Dicke model of 2 + 50 qubits with a direct dipole coupling

Qubits with Pauli matrices X, Y, Z form groups of N = 2 and 50, and Σₛ sums over group s. They couple to an untruncated mode through q = a + a† and yₛ = ΣₛXᵢ/√Nₛ. In units of a's quantum,
H = a†a + Σ₁Zᵢ + 2Σ₂Zᵢ + 0.25qy₁ + 0.25qy₂ − 0.25y₁y₂.
Enclose the ground energy E over all spin sectors, and ⟨q²⟩.

Bounds and percentage ranges are rounded outwards (lower ends down, upper ends up). Gaps and percentage errors come from the printed numbers.

With |A|² = A†A, a†a = |a − a†|²/4 + q²/4 − 1/2, so the commuting coordinates x = (q, y₁, y₂) have the potential xᵀKx/4, with K = [1, 0.5, 0.5; 0.5, 0, −0.5; 0.5, −0.5, 0]. The qubits' splittings are Δ = 2, 4. If each group were an oscillator (Holstein–Primakoff), the squared frequencies would be the eigenvalues of diag(1, 2, 4)(K + diag(0, 2, 4)), so z³ − 21z² + 80.5z − 48 = 0 and z ≈ 0.731, 4.05, 16.2. The unrounded roots estimate E as (Σ√z − 7)/2 − 102 ≈ −102.05270. A product state with ⟨X⟩ = 0, 0, and each mode in its best Gaussian state, gives E ≤ −102.00000. Ritz's method on 1488 permutation-symmetric states about it gives E ≤ −102.05174, a gain of C ≈ 0.0517.

From below, subtract |A|²/4 for one operator A on each mode and each qubit, as if the ground state were a Gaussian in x.
For a: A = (a − a†) + 0.941q + 0.185y₁ + 0.108y₂. Its commutator leaves (0.941 − 1)/2 = −0.0295.
For a qubit of group 1: A = −icY + 1.435(X − y₁/√2) + (0.257q + 1.411y₁ − 0.121y₂)/√2. Its own X has the weight 1.435 + (1.411 − 1.435)/2 = 1.423, so c = 2/1.423 ≈ 1.405481 makes the commutator supply Z. In the sum over the group, Σ(X − y/√N)² = N − y² and its cross terms cancel, so the group costs 2(c² + 1.435²)/4 ≤ 2.01731.
For a qubit of group 2: A = −icY + 2.001(X − y₂/√50) + (0.216q − 0.175y₁ + 1.994y₂)/√50. Its own X has the weight 2.001 + (1.994 − 2.001)/50 = 2.00086, so c = 4/2.00086 ≈ 1.9991404, and the cost is 50(c² + 2.001²)/4 ≤ 100.00705.
Let W's rows be the linear forms in x that end each A. What is left of K is
K + diag(0, 1.435², 2.001²) − WᵀW = [0.001814, 0.001088, −0.001235; 0.001088, 0.003454, −0.000299; −0.001235, −0.000299, 0.00166].
That is positive semidefinite, with the nonzero pivots 0.0018, 0.0028, 7.5e-4, so E ≥ −0.0295 − 2.01731 − 100.00705 = −102.05386.

With more digits, and with parts of W left out:
restriction | lower bound | gap/C | time
no x in the mode's A (adiabatic) | −102.511 | 8.9 | 10 ms
W diagonal | −102.879 | 16 | 10 ms
no q in the qubits' A | −102.154 | 2.0 | 10 ms
no y in the mode's A | −102.070 | 0.35 | 10 ms
no restriction | −102.05205 | 0.0060 | 10 ms
The oscillator estimate is too low by 1.2% to 1.9% of C.

Re-optimized squares give H + 0.01q² ≥ −102.04099 and H − 0.01q² ≥ −102.0634. Subtracting E ≤ −102.05174 and dividing shows 1.075 ≤ ⟨q²⟩ ≤ 1.166 in the ground state, where a's vacuum has 1.

With one thing changed, and C taken afresh in each row:
change | product state's energy (⟨X⟩ = 0) | oscillator estimate | E | gap/C
mode–qubit couplings × 0.25 | −102.000000 | −102.012975 | [−102.012920, −102.012907] | 0.0010
× 0.5 | −102.000000 | −102.020478 | [−102.020362, −102.020325] | 0.0018
× 0.75 | −102.00000 | −102.03344 | [−102.03318, −102.03306] | 0.0036
× 1.5 | −102.0000 | −102.1174 | [−102.1139, −102.1119] | 0.018
× 2 | −102.000 | −102.269 | [−102.236, −102.223] | 0.058
each N × 4 | −408.000000 | −408.052697 | [−408.052536, −408.052443] | 0.0018
each N × 20 | −2040.000000 | −2040.052697 | [−2040.052677, −2040.052645] | 6.1e-4